Bounds on ground-state correlations in the Hubbard model with exchange on the honeycomb lattice at n = 1

Spin-½ electrons move on an infinite two-dimensional lattice with sites A and B in each cell. Each cell's bonds, with the far end's cell offset in brackets, are A–B, B–A(1,0), B–A(0,1). Each site has three bonds.

  H = Σ_bonds [−t T_ij + J S_i·S_j] + Σ_sites (U/2) q_i²,

with T_ij = Σ_σ (c†_iσ c_jσ + h.c.), q_i = n_i − 1 and S_i the spin at i. Here t = 1, J = 2 and U = 16. There is n = 1 electron per site, and e is the ground-state energy per site. What can be proved about ⟨q(A00)²⟩ and ⟨S(A00)·S(B00)⟩ and about other local means, in any ground state averaged over the translations and point symmetries of H? Sites are named by position, so B10 is site B of cell (1,0).

Bounds and proved ranges are rounded outwards (lower ends down, upper ends up). Percentages and ratios come from the printed numbers.

Averaging also over spin rotations and the particle–hole symmetry changes none of the means bounded here. The state's expectation values (moments) have the given density, and obey four more kinds of constraint. Minimizing and maximizing a mean over all symmetric moments that do so is a semidefinite program, whose dual certifies the range.

Positivity: ⟨O†O⟩ ≥ 0 for every O on one bond, and for all linear combinations of the following. Operators are taken from windows: those of radius 0 to 3, counted in bonds, around the sites A00 B00 hold 2, 6, 14 and 24 sites. The largest supplies c_i; b_i. That of radius 2 supplies S_i; {n_i, n_i²}; c_i c_i; c†_i c_j; c_i c_j; q_i c_j; S_i c_j; c†_i c_j c_j; S_i S_j; S_i b_j. Here a pair i, j is a bond; b_iσ = (2n_i,−σ − 1)c_iσ. Adjoints and all spin components are included. Positivity is also imposed for all O on the sites A00 B00 A01 A10. These involve 657 moments and give e ≥ −1.394.

Energy: a ground state lies below every trial state. Uncorrelated sites, filled at random so as to minimize just the on-site terms, have energy 0. A Hartree–Fock state (local spins up to 0.49, hardly any net spin) gives e ≤ −0.920. Separate strips holding 11/12 of the bonds, in matrix-product states of bond dimension 120, give e ≤ −1.199. So the moments' energy is held below −1.199.

Stationarity: ⟨[H, O]⟩ = 0 for every number-conserving O. A search among O of low degree gave eleven independent equations with no new moments.

Stability: the state is a ground state of H − μN for some chemical potential μ, so ⟨O†[H − μN, O]⟩ ≥ 0. This is imposed for linear combinations of one-site operators from the window of radius 2. Particle–hole symmetry allows μ = 0, so they may add or remove particles. For Hermitian O it is the sum rule ⟨[O, [H, O]]⟩ ≥ 0:
  O = q(A00) gives 3⟨T(A00,B00)⟩ ≥ 0;
  O = Sᶻ(A00) gives 0.75⟨T(A00,B00)⟩ − 4⟨S(A00)·S(B00)⟩ ≥ 0.

The table has the proved ranges as constraints are added, and then as some are weakened again.
constraints | ⟨q(A00)²⟩ | ⟨S(A00)·S(B00)⟩ | seconds
single bonds and energy | 0.0000 to 0.3878 | −0.750 to −0.226 | <0.1
positivity and energy | 0.0000 to 0.0821 | −0.397 to −0.324 | 7
+ stationarity | 0.0167 to 0.0554 | −0.388 to −0.326 | 8
+ stability | 0.0167 to 0.0482 | −0.388 to −0.326 | 8
all four, with the mean-field ceiling −0.920 | 0.0143 to 0.0495 | −0.388 to −0.242 | 9
no energy ceiling | 0.0066 to 0.0495 | −0.388 to 0.034 | 9
no energy ceiling and no stability | 0.0000 to 1.0000 | −0.388 to 0.250 | 6
For ⟨q(A00)²⟩, stationarity narrows the range by 53%, and stability then narrows it by 19%. With no ceiling it is 1.4 times as wide, and there stability cuts 96% of the range. For ⟨S(A00)·S(B00)⟩, stationarity narrows the range by 15%. With no ceiling it is 6.8 times as wide, and there stability cuts 34% of the range.

With all constraints, and P_ij = c†_i↑ c†_i↓ c_j↓ c_j↑ + h.c., the proved ranges are these, beside uncertified values.
mean | bonds apart | proved range | best trial state | mean field
⟨q(A00)²⟩ | 0 | 0.0167 to 0.0482 | 0.0171 | 0.0192
⟨T(A00,B00)⟩ | 1 | 0.196 to 0.346 | 0.224 | 0.225
⟨S(A00)·S(B00)⟩ | 1 | −0.388 to −0.326 | −0.333 | −0.245
⟨S(A00)·S(A01)⟩ | 2 | 0.005 to 0.245 | 0.144 | 0.240
⟨q(A00) q(B00)⟩ | 1 | −0.019 to 0.005 | −0.006 | −0.006
⟨q(A00) q(A01)⟩ | 2 | −0.012 to 0.018 | −0.00004 | −0.00002
⟨P(A00,B00)⟩ | 1 | −0.002 to 0.015 | 0.006 | 0.006

The sign of the spin correlation is antiferromagnetic for ⟨S(A00)·S(B00)⟩, and ferromagnetic for ⟨S(A00)·S(A01)⟩. The ranges exclude the mean-field value of ⟨S(A00)·S(B00)⟩. The energy itself is known to 16% of the 1.199 gained over the uncorrelated sites: −1.394 ≤ e ≤ −1.199.